Two-electron density-matrix bounds for singlet BeSi, (6e, 8o)

The bond length is set to 2.12 Å. H is the Coulomb Hamiltonian of 6 electrons in the 8 natural orbitals of a ¹B₂ CASSCF/cc-pVTZ solution, with 6 inner orbitals (4 a₁, 1 b₁, 1 b₂) kept full. This finite model is defined by its integrals in double precision, and its lower bounds say nothing about the continuum.

Orbitals (C2v labels; main atomic weights; outer means beyond the valence shells):
1 (a₁): σ; Si 3s 60%, Be 2s 19%
2 (a₁): σ on Si; Si 3p 57%, Si 3s 33%
3 (b₂): Si 3pπ
4 (a₁): σ on Be; Be 2s 56%, Be 2p 33%
5 (b₁): Si 3pπ
6 (b₁): partly outer Si dπ
7 (a₁): partly outer Si d
8 (b₂): partly outer π

The determinant Φ with occupations |22200000⟩ lies at −303.2882 hartree. E is H's lowest singlet eigenvalue, in millihartree (mEh) from there, and −E will be called the correlation energy. How closely does each positivity condition bound E, and what does it forbid?

Energy bounds are rounded outwards (lower ones down, upper ones up). The gaps and percentages that follow come from the printed numbers.

⟨H⟩ is linear in the one- and two-electron density matrices (the moments), so its minimum under conditions that every state obeys is a lower bound, here certified in interval arithmetic. The minimizing moments are called the optimum. With annihilators a, occupations n = a†a and their total N, ⟨B†B⟩ ≥ 0 for any linear combination B of monomials aa (D), a†a† (Q) or a†a (G). For aaa (T1) or a†aa (T2), the three-electron terms cancel in ⟨B†B + BB†⟩ ≥ 0. The moments are spin-invariant, and obey the sum rules ⟨X(N − 6)⟩ = ⟨XS_z⟩ = 0 for X = 1 or a†a. So the 6 electrons form 6 singlet and 9 triplet pairs, and the 10 holes 15 and 30. The 352 distinct moments fill blocks of these sizes.
operators | A₁ | A₂ | B₁ | B₂
D, Q, spin 0 | 16 | 4 | 8 | 8
D, Q, spin 1 | 8 | 4 | 8 | 8
G, spin 0 | 24 | 8 | 16 | 16
G, spin 1 | 24 | 8 | 16 | 16
T1, spin 1/2 | 52 | 32 | 42 | 42
T1, spin 3/2 | 12 | 16 | 14 | 14
T2, spin 1/2 | 160 | 96 | 128 | 128
T2, spin 3/2 | 64 | 48 | 56 | 56

Full CI (288 ¹B₂ functions) gives a state Ψ with the leading weights |22110000⟩ 0.916, |20112000⟩ 0.025, |11111100⟩ 0.0088, |21010011⟩ 0.0047, |02112000⟩ 0.0045, |21110010⟩ 0.0043 and occupations 1.950, 1.897, 0.999, 0.998, 0.082, 0.029, 0.025, 0.021. By symmetry Φ has no weight in it, so the correlation energy here includes a change of configuration. Another singlet lies only about 38 mEh higher, so an optimum may resemble a mixture of states more than Ψ. Ψ proves E ≤ −207.948 and is numerically exact, so a lower bound's gap to that is its own slack.

In the ladder, Pauli caps each spin orbital at one electron. An eigenvalue is the least value of a condition's mean square over B with coefficients of norm 1, and the last column has those below −10⁻⁵ of the next two conditions, at each optimum.
conditions | E ≥ | gap | gap over −E | seconds | eigenvalues
D | −1494 | 1286.052 | 618% | 0.04 | Q −1.9, G −5.7
D+Pauli | −1126 | 918.052 | 441% | 0.04 | Q −1.0, G −3.7
DQ | −590 | 382.052 | 184% | 0.04 | G −1.1, T1 −0.33
DG | −238.3 | 30.352 | 15% | 0.07 | Q −0.11, T1 −0.11
DQG | −232.2 | 24.252 | 12% | 0.08 | T1 −0.032, T2 −0.039
DQG+T1 | −223.75 | 15.802 | 7.6% | 0.2 | T2 −0.015
DQG+T2 | −209.204 | 1.256 | 0.60% | 1.1 | T1 −0.00016
DQG+T1+T2 | −209.202 | 1.254 | 0.60% | 1.3 | –

D alone lets orbital 2 [σ on Si] hold 2.85 electrons, and Pauli closes 29% of the D gap.

The D+Pauli optimum violates Q, for example on orbitals 1 [σ] and 2 [σ on Si]. Take B₁ = a†₂↑a†₂↓ and B₂ = a†₁↑a†₁↓.
rounded mean of | Ψ | D+Pauli
B₁†B₁ = (1−n₂↑)(1−n₂↓) = 1 − n₂↑ − n₂↓ + n₂↑n₂↓ | 0.038 | 0.041
B₂†B₂ = (1−n₁↑)(1−n₁↓) = 1 − n₁↑ − n₁↓ + n₁↑n₁↓ | 0.014 | −0.034
B₁†B₂ = a₂↓a₂↑a†₁↑a†₁↓ = a†₁↑a†₁↓a₂↓a₂↑ | 0.012 | −0.978
The last column's −0.034 for B₂ is already impossible, and the cross term makes it worse. For B = B₁ + B₂, ⟨B†B⟩ = 0.041 − 0.034 − 2×0.978 = −1.949, against 0.076 in Ψ. In all, Q closes 58% of the D+Pauli gap. Imposing this 2×2 block alone gives E ≥ −1046, or 15% of the gain from Q. All of Q on these 2 orbitals gives E ≥ −959, or 31% of that gain.

The DQ optimum violates G, for example on orbitals 1 [σ] and 2 [σ on Si]. For B = a†₁↑a₂↑, B†B = (1−n₁↑)n₂↑ = n₂↑ − n₁↑n₂↑ has the mean 0.023 in Ψ, but −0.300 in that optimum. In all, G closes 94% of the DQ gap. Imposing this inequality alone gives E ≥ −580, or 2.8% of the gain from G. All of G on these 2 orbitals gives E ≥ −574, or 4.5% of that gain.

The DG optimum violates Q, for example on orbitals 2 [σ on Si] and 3 [Si 3pπ]. Take B₁ = a†₂↑a†₂↓ and B₂ = a†₃↑a†₃↓.
rounded mean of | Ψ | DG
B₁†B₁ = (1−n₂↑)(1−n₂↓) = 1 − n₂↑ − n₂↓ + n₂↑n₂↓ | 0.038 | 0.037
B₂†B₂ = (1−n₃↑)(1−n₃↓) = 1 − n₃↑ − n₃↓ + n₃↑n₃↓ | 0.006 | 0.016
B₁†B₂ = a₂↓a₂↑a†₃↑a†₃↓ = a†₃↑a†₃↓a₂↓a₂↑ | 0.000 | −0.080
In the last column the cross term's size exceeds the Cauchy–Schwarz limit √(0.037×0.016) = 0.024. For B = B₁ + B₂, ⟨B†B⟩ = 0.037 + 0.016 − 2×0.080 = −0.107, against 0.044 in Ψ. In all, Q closes 20% of the DG gap. Imposing this 2×2 block alone gives E ≥ −238.1, or 3.3% of the gain from Q. All of Q on these 2 orbitals gives E ≥ −238.1, or 3.3% of that gain.

The DQG optimum violates T1, for example on orbitals 2 [σ on Si] and 4 [σ on Be]. For B = a₄↓a₄↑a₂↑ (braces are anticommutators), {B†, B} = n₂↑n₄↑n₄↓ + (1−n₂↑)(1−n₄↑)(1−n₄↓) = 1 − n₂↑ − n₄↑ − n₄↓ + n₂↑n₄↑ + n₂↑n₄↓ + n₄↑n₄↓ has the mean 0.001 in Ψ, but −0.010 in that optimum. In all, T1 closes 35% of the DQG gap. Imposing this inequality alone gives E ≥ −232.0, or 2.4% of the gain from T1. All of T1 on these 2 orbitals gives E ≥ −232.0, or 2.4% of that gain.

The DQG optimum violates T2, for example on orbitals 3 [Si 3pπ], 4 [σ on Be] and 5 [Si 3pπ]. For B = a†₄↓a₅↑a₃↑, {B†, B} = n₃↑(1−n₄↓)n₅↑ + (1−n₃↑)n₄↓(1−n₅↑) = n₄↓ − n₃↑n₄↓ + n₃↑n₅↑ − n₄↓n₅↑ has the mean 0.007 in Ψ, but −0.010 in that optimum. In all, T2 closes 95% of the DQG gap. Imposing this inequality alone gains next to nothing. All of T2 on these 3 orbitals gains next to nothing.

The DQG+T1 optimum violates T2, for example on orbitals 5 [Si 3pπ] and 6 [partly outer Si dπ]. For B = a†₆↓a₆↑a₅↑, {B†, B} = n₅↑n₆↑(1−n₆↓) + (1−n₅↑)(1−n₆↑)n₆↓ = n₆↓ + n₅↑n₆↑ − n₅↑n₆↓ − n₆↑n₆↓ has the mean 0.001 in Ψ, but −0.004 in that optimum. In all, T2 closes 92% of the DQG+T1 gap. Imposing this inequality alone gives E ≥ −223.43, or 2.2% of the gain from T2. All of T2 on these 2 orbitals gives E ≥ −223.28, or 3.2% of that gain.

The optima's moments, here and above, are uncertified. In this selection, n with no arrow counts both spins, and S is an orbital's spin.
rounded mean of | Ψ | DQG+T1+T2 | DQG+T1 | DQG | DQ
n₁ | 1.950 | 1.947 | 1.927 | 1.916 | 1.601
n₂ | 1.897 | 1.889 | 1.837 | 1.826 | 1.350
n₃ | 0.999 | 1.001 | 1.032 | 1.051 | 0.817
n₄ | 0.998 | 0.995 | 0.961 | 0.936 | 0.767
n₅ | 0.082 | 0.089 | 0.147 | 0.157 | 0.630
n₆ | 0.029 | 0.029 | 0.034 | 0.038 | 0.340
n₇ | 0.025 | 0.026 | 0.032 | 0.034 | 0.190
n₈ | 0.021 | 0.023 | 0.030 | 0.040 | 0.303
a†₅↑a†₅↓a₂↓a₂↑ | −0.155 | −0.159 | −0.143 | −0.129 | 0.175
a†₅↑a†₅↓a₁↓a₁↑ | −0.067 | −0.067 | −0.087 | −0.095 | −0.241
a†₇↑a†₇↓a₂↓a₂↑ | −0.060 | −0.060 | −0.068 | −0.078 | −0.188
S₃·S₄ | −0.730 | −0.724 | −0.657 | −0.632 | −0.088
S₅·S₆ | −0.010 | −0.011 | −0.014 | −0.018 | 0.128

So −209.202 ≤ E ≤ −207.948.